Borromean windows of AAABC and its parts, in Gaussian wells

Particles move in the three-dimensional continuum at zero total momentum, with H = Σkᵢpᵢ² + gΣxᵢⱼ v(rᵢⱼ), p = −i∇ and v(r) = −exp(−r²). Here k = ħ²/2m is 1 for A, 1 for B and 1 for C, and x is 0.5 for AA, 1 for AB, 1 for AC and 0.8 for BC. Like particles are bosons. For AAA, AAB, AAC, ABC, AAAB, AAAC, AABC and AAABC, numbered as written, bound the critical g above which H has negative spectrum. Which can be bound while none of their parts is?

Bounds are rounded outwards (lower ones down, upper ones up), which can only narrow a proved window. The table's ratios come from the printed bounds, and are also rounded outwards.

Counting nodes at zero energy shows that p² + gv first binds at g₀ ∈ [2.684, 2.6841]. So a pair binds at g₀(kᵢ + kⱼ)/x, which is in [10.736, 10.737] for AA, [5.368, 5.369] for AB, [5.368, 5.369] for AC and [6.710, 6.711] for BC.
If the kinetic energy T is at least Σaᵢⱼpᵢⱼ², with each pᵢⱼ conjugate to rᵢⱼ, then H ≥ 0 for g ≤ g₀ min(a/x). The naive shares (kᵢ + kⱼ)/(number of bodies − 1) drop each pair's overall motion, and Hall and Post's (kᵢ + kⱼ)(mᵢ + mⱼ)/Σm do not. Better still, take a simplex with squared edges Dᵢⱼ, put (Dⱼₗ − Dᵢₗ)/2Dᵢⱼ of each spectator's pₗ into pᵢⱼ, match T whenever pᵢ = −pⱼ and the rest vanish, and tune D until a is nearly proportional to x. Shares and their equations are exact rationals, used unrounded, and decimals of a/x are rounded down. In the other direction, a trial state has negative energy above g = ⟨T⟩/⟨−Σxv⟩.

AAA. For AA, the naive a/x = 2 gives 5.368, and Hall and Post's 8/3 gives 7.157. A Gaussian with ⟨r²⟩ ≈ 3.00 has ⟨T⟩ ≤ 3.001 and ⟨Σxv⟩ ≤ −0.2886, so its energy is negative from g = 10.399.

AAB. For AA and AB, the naive a/x = (2, 1) gives 2.684, and Hall and Post's (8/3, 4/3) gives 3.578. Edges D₁₂ = 26 and D₁₃ = 21 give p₁₂ = (p₁ − p₂)/2 and p₁₃ = (p₁ − p₃)/2 − (5/42)p₂. Matching needs
a₁₂ + (338/441) a₁₃ = 2
(1/4) a₁₂ + (505/441) a₁₃ = 2
so T = (668/841) p₁₂² + (1323/841) (p₁₃² + p₂₃²). Now a/x ≥ (1.588, 1.573), and nothing binds up to 4.221. A Gaussian with ⟨r²⟩ ≈ (3.56, 2.90) has ⟨T⟩ ≤ 2.943 and ⟨Σxv⟩ ≤ −0.4786, so its energy is negative from g = 6.150.

AAC. For AA and AC, the naive a/x = (2, 1) gives 2.684, and Hall and Post's (8/3, 4/3) gives 3.578. Edges D₁₂ = 26 and D₁₃ = 21 give p₁₂ = (p₁ − p₂)/2 and p₁₃ = (p₁ − p₃)/2 − (5/42)p₂. Matching needs
a₁₂ + (338/441) a₁₃ = 2
(1/4) a₁₂ + (505/441) a₁₃ = 2
so T = (668/841) p₁₂² + (1323/841) (p₁₃² + p₂₃²). Now a/x ≥ (1.588, 1.573), and nothing binds up to 4.221. A Gaussian with ⟨r²⟩ ≈ (3.56, 2.90) has ⟨T⟩ ≤ 2.943 and ⟨Σxv⟩ ≤ −0.4786, so its energy is negative from g = 6.150.

ABC. For AB, AC and BC, the naive a/x = (1, 1, 5/4) gives 2.684, and Hall and Post's (4/3, 4/3, 5/3) gives 3.578. Edges D₁₂ = 21, D₁₃ = 21 and D₂₃ = 23 give p₁₂ = (p₁ − p₂)/2 + (1/21)p₃, p₁₃ = (p₁ − p₃)/2 + (1/21)p₂ and p₂₃ = (p₂ − p₃)/2. Matching needs
a₁₂ + 0.2046 a₁₃ + (1/4) a₂₃ ≈ 2
0.2046 a₁₂ + a₁₃ + (1/4) a₂₃ ≈ 2
0.2999 a₁₂ + 0.2999 a₁₃ + a₂₃ ≈ 2
so T ≈ 1.422 p₁₂² + 1.422 p₁₃² + 1.147 p₂₃². Now a/x ≥ (1.422, 1.422, 1.433), and nothing binds up to 3.816. A Gaussian with ⟨r²⟩ ≈ (2.93, 2.93, 3.19) has ⟨T⟩ ≤ 2.991 and ⟨Σxv⟩ ≤ −0.5382, so its energy is negative from g = 5.558.

AAAB. For AA and AB, the naive a/x = (4/3, 2/3) gives 1.789, and Hall and Post's (2, 1) gives 2.684. Edges D₁₂ = 5 and D₁₄ = 4 give p₁₂ = (p₁ − p₂)/2 and p₁₄ = (p₁ − p₄)/2 − (1/8)(p₂ + p₃). Matching needs
(3/2) a₁₂ + (25/32) a₁₄ = 2
(1/2) a₁₂ + (41/32) a₁₄ = 2
so T = (32/49) (p₁₂² + p₁₃² + p₂₃²) + (64/49) (p₁₄² + p₂₄² + p₃₄²). Now a/x ≥ (64/49, 64/49), and nothing binds up to 3.505. A Gaussian with ⟨r²⟩ ≈ (3.49, 2.83) has ⟨T⟩ ≤ 4.381 and ⟨Σxv⟩ ≤ −0.8592, so its energy is negative from g = 5.099.

AAAC. For AA and AC, the naive a/x = (4/3, 2/3) gives 1.789, and Hall and Post's (2, 1) gives 2.684. Edges D₁₂ = 5 and D₁₄ = 4 give p₁₂ = (p₁ − p₂)/2 and p₁₄ = (p₁ − p₄)/2 − (1/8)(p₂ + p₃). Matching needs
(3/2) a₁₂ + (25/32) a₁₄ = 2
(1/2) a₁₂ + (41/32) a₁₄ = 2
so T = (32/49) (p₁₂² + p₁₃² + p₂₃²) + (64/49) (p₁₄² + p₂₄² + p₃₄²). Now a/x ≥ (64/49, 64/49), and nothing binds up to 3.505. A Gaussian with ⟨r²⟩ ≈ (3.49, 2.83) has ⟨T⟩ ≤ 4.381 and ⟨Σxv⟩ ≤ −0.8592, so its energy is negative from g = 5.099.

AABC. For AA, AB, AC and BC, the naive a/x = (4/3, 2/3, 2/3, 5/6) gives 1.789, and Hall and Post's (2, 1, 1, 5/4) gives 2.684. Edges D₁₂ = 70, D₁₃ = 62, D₁₄ = 62 and D₃₄ = 61 give p₁₂ = (p₁ − p₂)/2, p₁₃ = (p₁ − p₃)/2 − (2/31)p₂ − (1/124)p₄, p₁₄ = (p₁ − p₄)/2 − (2/31)p₂ − (1/124)p₃ and p₃₄ = (p₃ − p₄)/2. Matching needs
a₁₂ + 0.6374 a₁₃ + 0.6374 a₁₄ ≈ 2
(1/4) a₁₂ + 1.1896 a₁₃ + 0.2613 a₁₄ + (1/4) a₃₄ ≈ 2
(1/4) a₁₂ + 0.2613 a₁₃ + 1.1896 a₁₄ + (1/4) a₃₄ ≈ 2
0.4840 a₁₃ + 0.4840 a₁₄ + a₃₄ ≈ 2
so T ≈ 0.5682 p₁₂² + 1.123 (p₁₃² + p₂₃²) + 1.123 (p₁₄² + p₂₄²) + 0.9127 p₃₄². Now a/x ≥ (1.136, 1.123, 1.123, 1.140), and nothing binds up to 3.014. A Gaussian with ⟨r²⟩ ≈ (3.34, 2.98, 2.98, 2.95) has ⟨T⟩ ≤ 4.477 and ⟨Σxv⟩ ≤ −1.019, so its energy is negative from g = 4.394.

AAABC. For AA, AB, AC and BC, the naive a/x = (1, 1/2, 1/2, 5/8) gives 1.342, and Hall and Post's (8/5, 4/5, 4/5, 1) gives 2.147. Edges D₁₂ = 66, D₁₄ = 57, D₁₅ = 57 and D₄₅ = 53 give p₁₂ = (p₁ − p₂)/2, p₁₄ = (p₁ − p₄)/2 − (3/38)(p₂ + p₃) − (2/57)p₅, p₁₅ = (p₁ − p₅)/2 − (3/38)(p₂ + p₃) − (2/57)p₄ and p₄₅ = (p₄ − p₅)/2. Matching needs
(3/2) a₁₂ + 0.6704 a₁₄ + 0.6704 a₁₅ ≈ 2
(1/2) a₁₂ + 1.3546 a₁₄ + 0.2902 a₁₅ + (1/4) a₄₅ ≈ 2
(1/2) a₁₂ + 0.2902 a₁₄ + 1.3546 a₁₅ + (1/4) a₄₅ ≈ 2
0.6484 a₁₄ + 0.6484 a₁₅ + a₄₅ ≈ 2
so T ≈ 0.4807 (p₁₂² + p₁₃² + p₂₃²) + 0.9539 (p₁₄² + p₂₄² + p₃₄²) + 0.9539 (p₁₅² + p₂₅² + p₃₅²) + 0.7629 p₄₅². Now a/x ≥ (0.9614, 0.9538, 0.9538, 0.9536), and nothing binds up to 2.559. A Gaussian with ⟨r²⟩ ≈ (3.40, 2.96, 2.96, 2.77) has ⟨T⟩ ≤ 5.932 and ⟨Σxv⟩ ≤ −1.592, so its energy is negative from g = 3.727.

Sums of correlated Gaussians (their number and time in brackets) give upper bounds. The last column is the critical g relative to the g at which one of the cluster's pairs first binds, so it is at most 1.
cluster | critical g ≥ | ≤, small basis | ≤, large basis | ratio
AAA | 7.157 | 8.531 (8, 0.2 s) | 8.523 (32, 2.1 s) | [0.666, 0.794]
AAB | 4.221 | 4.964 (8, 0.1 s) | 4.937 (32, 1.0 s) | [0.786, 0.920]
AAC | 4.221 | 4.964 (8, 0.1 s) | 4.937 (32, 1.0 s) | [0.786, 0.920]
ABC | 3.816 | 4.595 (8, 0.1 s) | 4.544 (32, 0.6 s) | [0.710, 0.847]
AAAB | 3.505 | 4.386 (6, 0.2 s) | 4.359 (28, 3.7 s) | [0.652, 0.813]
AAAC | 3.505 | 4.386 (6, 0.2 s) | 4.359 (28, 3.6 s) | [0.652, 0.813]
AABC | 3.014 | 3.825 (10, 0.2 s) | 3.801 (48, 3.0 s) | [0.561, 0.709]
AAABC | 2.559 | 3.339 (6, 0.3 s) | 3.312 (28, 7.3 s) | [0.476, 0.617]
AAA is bound with no bound part for 8.523 < g ≤ 10.736. AAB is bound with no bound part for 4.937 < g ≤ 5.368. AAC is bound with no bound part for 4.937 < g ≤ 5.368. ABC is bound with no bound part for 4.544 < g ≤ 5.368. AAAB has negative spectrum before any pair does, but AAB is only excluded up to 4.221, so which of them binds first is undecided. AAAC has negative spectrum before any pair does, but AAC is only excluded up to 4.221, so which of them binds first is undecided. AABC is bound with no bound part for 3.801 < g ≤ 3.816. AAABC has negative spectrum before any pair does, but AABC is only excluded up to 3.014, so which of them binds first is undecided.